Barta bounds for the 6gδ level of NeN¹⁶⁺ at R = 2.5

An electron in ℝ³ has H = −½Δ − 10/r_A − 7/r_B in atomic units, with A and B fixed 2.5 apart. With ξ = (r_A+r_B)/2.5 and η = (r_B−r_A)/2.5, 6gδ is ρ²e^(2iφ)f(ξ)g(η), in cylindrical ρ and φ, where f has one node and g has 2 nodes. We enclose its energy E without any integral.

Bounds are rounded outwards (lower ones down, upper ones up). Gaps come from the printed bounds.

For E = −(8/25)p², 2r_Ar_B(H−E) acts on fg as the sum of
X = −(ξ²−1)∂² − 6ξ∂ + p²(ξ²−1) − 42.5ξ and Y = −(1−η²)∂² + 6η∂ + p²(1−η²) − 7.5η.
X's second eigenvalue α and Y's third β grow with p and cancel at 6gδ, so α + β ≥ 0 at some p proves E ≥ −(8/25)p². Barta's inequality, applied between the nodes, keeps them within the ranges of Xf/f and Yg/g for trial functions with the right numbers of nodes. These ratios have poles unless Xf and Yg vanish at the nodes.

From below, take p = 3.495, t = (ξ−1)/(ξ+1) in [0,1), and f = (ξ+1)^(3.081) e^(−3.495ξ)h(t). Then Xf/f has the term (6.99×6.081 − 42.5)ξ ≥ 0.00619, and the rest is −30.7792 − 15.6546t − [t(1−t)²h″ + (3 − 9.818t − 7.162t²)h′]/h. Put h = (t−0.2685)exp(∫v dt) with v ≈ 0.5306, which makes Xf vanish at 0.2685. That makes the rest
−21.1977 − 1.7275t + 3.3018t² − 0.2815t³,
whose turning and end values are −21.1977 at t = 0, −21.4290 at 0.27 and −19.9049 at 1. Adding the ξ term's 0.00619, α ≥ −21.423.
Put g = (η+0.233)(η−0.575)exp(∫v dη) with v = ℓ + (η+0.233)(η−0.575)(−0.147), where ℓ ≈ 0.7410 + 1.0407η has the least degree that makes Yg vanish at −0.233 and 0.575. Then Yg/g = 12.2150 − 7.5η − 12.2150η² − (1−η²)(1.6696 + 1.3658η + 0.9666η² − 0.3208η³ + 0.0216η⁴) + 6η(0.7607 + 1.0910η − 0.147η²) − (−11.0446 − 4.2638η − 4.2635η² + 0.588η³), the last bracket coming from differentiating the factor (η+0.233)(η−0.575). That is
21.5899 − 0.0379η − 0.7025η² + 0.2166η³ + 0.9450η⁴ − 0.3208η⁵ + 0.0216η⁶,
whose turning and end values are 21.9961 at η = −1, 21.4614 at −0.60, 21.5904 at −0.03, 21.4594 at 0.61 and 21.7119 at 1. So β ≥ 21.459, α + β ≥ 0.036, and E ≥ −(8/25)(3.495)² ≥ −3.909. Here and below, coefficients are shown rounded, but each step and value uses the exact ones.

From above, take p = 3.455, and f = (ξ+1)^(3.15) e^(−3.455ξ)h(t). Then Xf/f has the term (6.91×6.15 − 42.5)ξ ≤ −0.0035, and the rest is −31.2165 − 16.2225t − [t(1−t)²h″ + (3 − 9.52t − 7.3t²)h′]/h. Put h = (t−0.2729)exp(∫v dt) with v ≈ 0.4910, which makes Xf vanish at 0.2729. That makes the rest
−21.6964 − 2.7935t + 3.0843t² − 0.2411t³,
whose turning and end values are −21.6964 at t = 0, −22.3533 at 0.48 and −21.6467 at 1. Adding the ξ term's −0.0035, α ≤ −21.650.
Put g = (η+0.23)(η−0.574)exp(∫v dη) with v = ℓ + (η+0.23)(η−0.574)(−0.125), where ℓ ≈ 0.7467 + 1.0064η has the least degree that makes Yg vanish at −0.23 and 0.574. Then Yg/g = 11.9370 − 7.5η − 11.9370η² − (1−η²)(1.6319 + 1.3518η + 0.9104η² − 0.2623η³ + 0.0156η⁴) + 6η(0.7632 + 1.0494η − 0.125η²) − (−11.1719 − 4.1792η − 4.1115η² + 0.5η³)
= 21.4771 − 0.0933η − 0.8079η² + 0.3641η³ + 0.8947η⁴ − 0.2623η⁵ + 0.0156η⁶,
whose turning and end values are 21.5711 at η = −1, 21.2824 at −0.70, 21.4797 at −0.06, 21.3045 at 0.62 and 21.5880 at 1. So β ≤ 21.589, α + β ≤ −0.061, and E ≤ −(8/25)(3.455)² ≤ −3.819.

At p = 3.495, α's floor −21.423 becomes −26.77 with the node 0.2685 at 0.2585 and −23.00 with the node 0.2685 at 0.2785. At p = 3.495, β's floor 21.459 becomes 20.15 with the node −0.233 at −0.283, 18.55 with the node −0.233 at −0.183, 15.64 with the node 0.575 at 0.525, 18.85 with the node 0.575 at 0.625 and 20.93 without the coefficient −0.147. Without (ξ+1)^(3.081), Xf/f would fall like −21.53ξ and give no bound.

Tuning p, the nodes and the polynomials in the two exponents, of the listed degrees in t and η, gives these bounds on E. It starts from a fit to the finite-difference results below. The slack is how far the floors lie under α and β at the true p.
degrees | lower | upper | gap/(−E) | slack under α, β | time
1, 2 | −3.93 | −3.81 | 3.1% | 0.08, 0.3 | 0.1 s
1, 3 | −3.905 | −3.836 | 1.8% | 0.08, 0.07 | 0.2 s
2, 4 | −3.8944 | −3.8885 | 0.15% | 0.02, 0.02 | 0.2 s
2, 5 | −3.8931 | −3.8905 | 0.067% | 0.02, 0.003 | 0.1 s
3, 6 | −3.89134 | −3.89100 | 0.0087% | 0.0002, 0.0007 | 0.2 s
4, 8 | −3.891267 | −3.891253 | 0.00036% | 3×10⁻⁵, 3×10⁻⁵ | 0.3 s
5, 10 | −3.89126025 | −3.89125951 | 1.9×10⁻⁵% | <10⁻⁶, 2×10⁻⁶ | 0.2 s

Finite differences, uncertified, give E ≈ −3.89126 and α = −β ≈ −21.50, with f vanishing at t ≈ 0.270 and g vanishing at η ≈ −0.233 and 0.575.